Symmetry sectors of the spin-1/2 XXZ model on a triangular prism

The bonds ⟨ij⟩ are 1–2, 1–3, 1–4, 2–3, 2–5, 3–6, 4–5, 4–6, 5–6. H = Σ J [SᵢˣSⱼˣ + SᵢʸSⱼʸ + Δ SᵢᶻSⱼᶻ], in the sector whose total Sᶻ is N below its maximum. Enclose the lowest eigenvalue E₀, and find its symmetry, for
  (a) N = 3; J = 4; Δ = 1
  (b) N = 3; J = 4; Δ = 2

Bounds are rounded outwards (lower ones down, upper ones up), and the distance from E₀ to the levels of any other sector is rounded down.

(a) Split the 20 states by their signs under the site swap (1 4)(2 5)(3 6), the site swap (1 4)(2 6)(3 5) and ↑ ↔ ↓. In a sector, the amplitudes of a few configurations fix the rest, and each row below gives Hψ at one of them.

Sector (+ + +), on ↓↓↓↑↑↑, ↓↓↑↓↑↑, ↓↓↑↑↓↑, ↓↓↑↑↑↓, ↓↑↑↑↓↓: [[3, 0, 0, 4, 2], [0, 3, 2, 2, 2], [0, 4, 1, 4, 0], [2, 4, 4, −3, 2], [2, 8, 0, 4, −5]]. Its characteristic polynomial is x⁵ + x⁴ − 94x³ − 118x² + 1405x − 171 = (x − 9)(x² + 2x − 19)(x² + 8x − 1). The factor x² + 8x − 1 first vanishes at −4 − √17 ≈ −8.12 and x² + 2x − 19 first vanishes at −1 − 2√5 ≈ −5.47. The lowest root is −4 − √17 ≈ −8.1231.

Sector (+ + −), on ↓↓↑↓↑↑: one level, 3.

Sector (+ − +), on ↓↓↑↓↑↑, ↓↓↑↑↑↓: [[−1, 2], [4, −7]]. Each diagonal entry, less the sizes of the rest of its row, gives the start of a Gershgorin disc: −3, −11. So no level is below −11.

Sector (+ − −), on ↓↓↑↓↑↑, ↓↓↑↑↓↑: [[−1, 2], [4, 1]]. Gershgorin's discs start at −3, −3. So no level is below −3.

Sector (− + +), on ↓↓↑↓↑↑, ↓↓↑↑↓↑: [[−5, 2], [4, −3]]. Gershgorin's discs start at −7, −7. So no level is below −7.

Sector (− + −), on ↓↓↑↓↑↑, ↓↓↑↑↑↓: [[−5, 2], [4, −3]]. Gershgorin's discs start at −7, −7. So no level is below −7.

Sector (− − +), on ↓↓↑↓↑↑: one level, −1.

Sector (− − −), on ↓↓↓↑↑↑, ↓↓↑↓↑↑, ↓↓↑↑↓↑, ↓↓↑↑↑↓, ↓↑↑↑↓↓: [[3, 0, 0, 4, −2], [0, −1, 2, 2, −2], [0, 4, −3, 4, 0], [2, 4, 4, −7, 2], [−2, −8, 0, 4, −5]]. Its polynomial is x⁵ + 13x⁴ − 30x³ − 446x² + 541x + 945 = (x − 5)(x + 1)(x + 7)(x² + 10x − 27). The lowest root is −5 − 2√13 ≈ −12.2111.

So E₀ = −5 − 2√13 ≈ −12.2111, in sector (− − −). Every level of the other sectors is at least 1.21 higher. A bound from the fully symmetric sector alone would have been false.

(b) Split the 20 states by their signs under the site swap (1 4)(2 5)(3 6), the site swap (1 4)(2 6)(3 5) and ↑ ↔ ↓.

Sector (+ + +), on ↓↓↓↑↑↑, ↓↓↑↓↑↑, ↓↓↑↑↓↑, ↓↓↑↑↑↓, ↓↑↑↑↓↓: [[6, 0, 0, 4, 2], [0, 2, 2, 2, 2], [0, 4, 0, 4, 0], [2, 4, 4, −8, 2], [2, 8, 0, 4, −10]]. Its polynomial is x⁵ + 10x⁴ − 120x³ − 800x² + 4096x + 6144 = (x − 8)(x² + 4x − 48)(x² + 14x + 16). The factor x² + 14x + 16 first vanishes at −7 − √33 ≈ −12.74 and x² + 4x − 48 first vanishes at −2 − 2√13 ≈ −9.21. The lowest root is −7 − √33 ≈ −12.7446.

Sector (+ + −), on ↓↓↑↓↑↑: one level, 2.

Sector (+ − +), on ↓↓↑↓↑↑, ↓↓↑↑↑↓: [[−2, 2], [4, −12]]. Gershgorin's discs start at −4, −16. So no level is below −16.

Sector (+ − −), on ↓↓↑↓↑↑, ↓↓↑↑↓↑: [[−2, 2], [4, 0]]. Gershgorin's discs start at −4, −4. So no level is below −4.

Sector (− + +), on ↓↓↑↓↑↑, ↓↓↑↑↓↑: [[−6, 2], [4, −4]]. Gershgorin's discs start at −8, −8. So no level is below −8.

Sector (− + −), on ↓↓↑↓↑↑, ↓↓↑↑↑↓: [[−6, 2], [4, −8]]. Gershgorin's discs start at −8, −12. So no level is below −12.

Sector (− − +), on ↓↓↑↓↑↑: one level, −2.

Sector (− − −), on ↓↓↓↑↑↑, ↓↓↑↓↑↑, ↓↓↑↑↓↑, ↓↓↑↑↑↓, ↓↑↑↑↓↓: [[6, 0, 0, 4, −2], [0, −2, 2, 2, −2], [0, 4, −4, 4, 0], [2, 4, 4, −12, 2], [−2, −8, 0, 4, −10]]. Its polynomial is x⁵ + 22x⁴ + 24x³ − 1280x² − 2432x + 7680 = (x + 4)(x + 10)(x³ + 8x² − 128x + 192). At x = −16.48 − u, x³ + 8x² − 128x + 192 is −(u³ + 41.44u² + 423.0912u + 1.64…), which has no zero for u ≥ 0, and at x = −16.47 it has the other sign, about 2.58. The factor x + 10 vanishes at −10 and x + 4 vanishes at −4. So the lowest root lies between −16.48 and −16.47.

So −16.48 ≤ E₀ ≤ −16.47, in sector (− − −). Every level of the other sectors is at least 0.47 higher. A bound from the fully symmetric sector alone would have been false.